Diamagnetism and the Landau bound combined

(a) A particle in the plane has H = Π² + V, where Π = p − A and ħ = 2m = 1. The field curl A is B = 3r, and V = 4r² − 2r. Enclose its lowest energy E₀ over all angular momenta.
(b) As in (a), with B = 9r/2.

Bounds are rounded outwards (lower ones down, upper ones up). Gaps and percentages come from the rounded numbers as printed.

(a) As [Π₁, Π₂] = iB, Π² − B is a square. By the diamagnetic inequality also Π² ≥ div W − W² for any radial field W, with div W = W′ + W/r. Mixing them in shares θ and 1 − θ gives H ≥ U = V + θB + (1 − θ)(div W − W²).

θ = 1 has U = 4r² + r, and so E₀ ≥ 0.

θ = 0 with W = 5r/3 has
  U = 4r² − 2r + (10/3 − 25r²/9) = 11r²/9 − 2r + 10/3
  U − 83/33 = 11r²/9 − 2r + 9/11 = (11/9)(r − 9/11)² ≥ 0
so E₀ ≥ 83/33 > 2.515.

θ = 1/4 with W = 2r has
  U = 4r² − 2r + (1/4)·3r + (3/4)(4 − 4r²) = r² − 5r/4 + 3
  U − 167/64 = r² − 5r/4 + 25/64 = (r − 5/8)² ≥ 0
so E₀ ≥ 167/64 > 2.609.

Upper bound. Take A azimuthal, of size r². Radial states see the potential r⁴ + 4r² − 2r. The state ψ = e^(−a²r²/2) has ⟨rⁿ⁺²⟩/⟨rⁿ⟩ = (n + 2)/(2a²) and ⟨r⟩ = √π/(2a), and kinetic energy a². So ⟨H⟩ = a² + 2/a⁴ + 4/a² − √π/a, which has a minimum near a = 1.46, and a = 3/2 gives E₀ ≤ 9/4 + 32/81 + 16/9 − 2√π/3 = 1433/324 − 2√π/3 < 3.242.

So 2.609 ≤ E₀ ≤ 3.242, a gap of 25% of ⟨Π²⟩ (2.55). Numerically (uncertified) E₀ ≈ 3.2169. On the same scale the lower bounds 0.000, 2.515 and 2.609 miss it by 126%, 28% and 24%, and the upper by 0.98%.

(b) θ = 1 has U = 4r² + 5r/2, and so E₀ ≥ 0.

θ = 0 with W = 3r/2 has
  U = 4r² − 2r + (3 − 9r²/4) = 7r²/4 − 2r + 3
  U − 17/7 = 7r²/4 − 2r + 4/7 = (7/4)(r − 4/7)² ≥ 0
so E₀ ≥ 17/7 > 2.428.

θ = 1/3 with W = 7r/3 has
  U = 4r² − 2r + (1/3)(9r/2) + (2/3)(14/3 − 49r²/9) = 10r²/27 − r/2 + 28/9
  U − 47/16 = 10r²/27 − r/2 + 25/144 = (10/27)(r − 27/40)² + 7/1440 ≥ 0
so E₀ ≥ 47/16 > 2.937.

Upper bound. Take A azimuthal, of size 3r²/2. Radial states see the potential 9r⁴/4 + 4r² − 2r. The state ψ = e^(−a²r²/2) has ⟨rⁿ⁺²⟩/⟨rⁿ⟩ = (n + 2)/(2a²) and ⟨r⟩ = √π/(2a), and kinetic energy a². So ⟨H⟩ = a² + 9/(2a⁴) + 4/a² − √π/a, which has a minimum near a = 1.58, and a = 8/5 gives E₀ ≤ 64/25 + 5625/8192 + 25/16 − 5√π/8 < 3.702.

So 2.937 ≤ E₀ ≤ 3.702, a gap of 24% of ⟨Π²⟩ (3.18). Numerically (uncertified) E₀ ≈ 3.6687. On the same scale the lower bounds 0.000, 2.428 and 2.937 miss it by 115%, 39% and 23%, and the upper by 1.0%.